The first gap of the optical superlattice −2 cos 2x − 2 cos 4x

An atom on the infinite line has H = −d²/dx² + V with V = −2 cos 2x − 2 cos 4x, of period π, in recoil units. Bound the gap between bands 1 and 2.

Bounds are rounded outwards (lower ones down, upper ones up). Percentages, and bounds on the gap for this V, come from the printed numbers.

V is even, so by Floquet theory gap n lies between the levels aₙ and bₙ that grow out of cos nx and sin nx. Here they are a₁ and b₁, of antiperiod π. Adding the amplitudes gives V ≥ v = −4.

a₁ is the lowest level among cos x, cos 3x, cos 5x, …, where
V cos x = −cos x − 2 cos 3x − cos 5x
V cos 3x = −2 cos x − cos 5x − cos 7x
V cos 5x = −cos x − cos 3x − cos 7x − cos 9x
Twice the mean of f(H − E)g, for f and g up to cos 5x, is the matrix

  [−E, −2, −1]
  [−2, 9 − E, −1]
  [−1, −1, 25 − E]

At E = −0.479 its pivots in Gaussian elimination (exact in sign) are 0.479, 1.13 and −0.348. As one is negative, min–max gives a₁ < −0.479. On the omitted waves H − E ≥ q² + v − E, where q ≥ 7 is the wave number. So the Schur complement is at least the matrix minus Σ uuᵀ/(q² + v − E), with u each wave's column of couplings. For the lower bound take E = −0.482:

omitted | u | denominator
cos 7x | (0, −1, −1) | 49 − 4 + 0.482 = 45.482
cos 9x | (0, 0, −1) | 81 − 4 + 0.482 = 77.482

The entries that change are
(2, 2): 9.482 − 1/45.482 ≈ 9.4600
(2, 3): −1 − 1/45.482 ≈ −1.0220
(3, 3): 25.482 − 1/45.482 − 1/77.482 ≈ 25.4471

The pivots become 0.482, 1.16 and 0.343. As none is negative, a₁ ≥ −0.482.

b₁ is the lowest level among sin x, sin 3x, sin 5x, …, where
V sin x = sin x − sin 5x
V sin 3x = −sin 5x − sin 7x
V sin 5x = −sin x − sin 3x − sin 7x − sin 9x
Up to sin 5x the matrix is

  [2 − E, 0, −1]
  [0, 9 − E, −1]
  [−1, −1, 25 − E]

At E = 1.957 its pivots are 0.0430, 7.04 and −0.355. As one is negative, b₁ < 1.957. For the lower bound take E = 1.956:

omitted | u | denominator
sin 7x | (0, −1, −1) | 49 − 4 − 1.956 = 43.044
sin 9x | (0, 0, −1) | 81 − 4 − 1.956 = 75.044

The entries that change are
(2, 2): 7.044 − 1/43.044 ≈ 7.0208
(2, 3): −1 − 1/43.044 ≈ −1.0232
(3, 3): 23.044 − 1/43.044 − 1/75.044 ≈ 23.0074

The pivots become 0.0440, 7.02 and 0.131. As none is negative, b₁ ≥ 1.956.

So 2.435 ≤ b₁ − a₁ ≤ 2.439. With other numbers of waves in each sector:

waves | a₁ | b₁ | uncertainty/gap | time
1 | [−0.75, 0.01] | [1.947, 2.001] | 33% | 2 ms
2 | [−0.492, −0.424] | [1.947, 2.001] | 5.0% | 3 ms
3 | [−0.4813, −0.4797] | [1.956251, 1.956336] | 0.069% | 2 ms
4 | [−0.481125, −0.481089] | [1.956255, 1.956283] | 0.0026% | 2 ms
5 | [−0.48112311, −0.48112280] | [1.95625676, 1.95625679] | 1.4×10⁻⁵% | 3 ms

The gap therefore lies in [2.43737956, 2.43737990]. Against b₁ ≈ 1.95625676 (from a more precise calculation), the upper bound from three waves, 1.95633511, is 0.00007835 too high and the lower one, 1.95625174, is 0.00000502 too low. Using the smallest denominator throughout would leave it 0.00002395 too low. Aronszajn's projection of V − v on the same waves leaves it 0.00000354 too low.

A band's Wannier function is centred on x = 0 if its two edges have the same parity, and on π/2 otherwise (Kohn, Zak). Certified with up to 24 waves, and rounded outwards:

band | bottom | top | centre
1 | a₀ ≥ −0.74 | a₁ ≤ −0.48 | 0
2 | b₁ ≥ 1.95 | a₂ ≤ 3.53 | π/2
3 | b₂ ≥ 4.87 | b₃ ≤ 8.92 | 0

Changing one amplitude:

amplitude of cos 4x | a₁ − b₁
2 | [−1.49, −1.48]
0 | [−1.97, −1.96]
−1 | [−2.22, −2.21]
−2 | [−2.44, −2.43]
−4 | [−2.82, −2.81]
−6 | [−3.09, −3.08]